Frustrating spins 1/2 on an 8-site fragment of the triangular lattice

All 8 sites have spin s = 1/2. H = Σ J Sᵢ·Sⱼ over 11 bonds:
J = 1 on 1–2, 1–3, 2–4, 3–4, 4–6, 5–6, 6–7, 6–8
J = x on 2–3, 4–5, 5–8
As x rises from 0, bound the first point x* at which the ground state's total spin changes.

Bounds are rounded outwards (lower ones down, upper ones up), and the intercepts and slopes of the states' lines are rounded up. Percentages come from the printed bounds.

Write H = A + xB. For x ≤ 0, Lieb–Mattis applies to the sublattices {1,4,5,7,8} and {2,3,6}, of spins 5×1/2 = 5/2 and 3×1/2 = 3/2, so S = 1. Let E be the lowest energy with S = 1, and F that of the other 4 sectors. Certified diagonalization (<0.1 s) gives, at x = 0:
S | multiplets | energy ≥ | slope ⟨B⟩ ≤
0 | 14 | −2.851 | −0.508
1 | 28 | −3.336 | 0.616
2 | 20 | −2.456 | 0.691
3 | 7 | −0.662 | 0.703
4 | 1 | 1.999 | 0.751

Split B into solvable pieces, with S(…) summing spins:
  S₅·S(4,8) ≥ −(1/2)×(1 + 1) = −1
  S₂·S₃ ≥ −(1/2)×(1/2 + 1) = −0.75
So B ≥ −1 − 0.75 = −1.75. By Weyl, F ≥ −2.851 − 1.75x while E's state at x = 0 gives E ≤ −3.335 + 0.616x, so x* ≥ 0.484/2.366 ≥ 0.204.

E and F are concave, so they lie above their chords and below their states' lines ⟨A⟩ + x⟨B⟩. The spin holds while one of E's lines is under F's chords, and has changed once one of F's lines is under E's chords. A coarse scan first finds the spin changed at x = 0.5, so start there.
x = 0.5: E ≥ −3.06 with line −3.283 + 0.448x, and F ≥ −3.138 (S = 0) with line −2.826 − 0.621x.
  −3.283 + 0.448x minus F's chord is −0.432 at 0 and 0.079 at 0.5, so x* ≥ 0.5×0.432/0.511 ≥ 0.422.
  −2.826 − 0.621x minus E's chord is 0.51 at 0 and −0.0765 at 0.5, so x* ≤ 0.5×0.51/0.5865 ≤ 0.435.
x = 0.43: E ≥ −3.0924 with line −3.3026 + 0.489x, and F ≥ −3.0946 (S = 0) with line −2.8315 − 0.6114x.
  −3.3026 + 0.489x minus F's chord is −0.4516 at 0 and 0.00227 at 0.43, so x* ≥ 0.43×0.4516/0.45387 ≥ 0.4278.
  −2.8315 − 0.6114x minus E's chord is 0.5045 at 0 and −0.002002 at 0.43, so x* ≤ 0.43×0.5045/0.506502 ≤ 0.4284.

So 0.4278 ≤ x* ≤ 0.4284. The width is 0.14% of the lower end, and Weyl's bound reached 48% of that end. To first order in x, S = 0 would cross at (−2.851 + 3.336)/(0.616 + 0.508) ≈ 0.431. Classical spins start to cant near 0.333. Further diagonalization finds a ground state with S = 0 at x = 0.43, 0.5, 1 and 1.5; S = 0 or 1 (tied to rounding) at x = 2, 3, 5 and 10.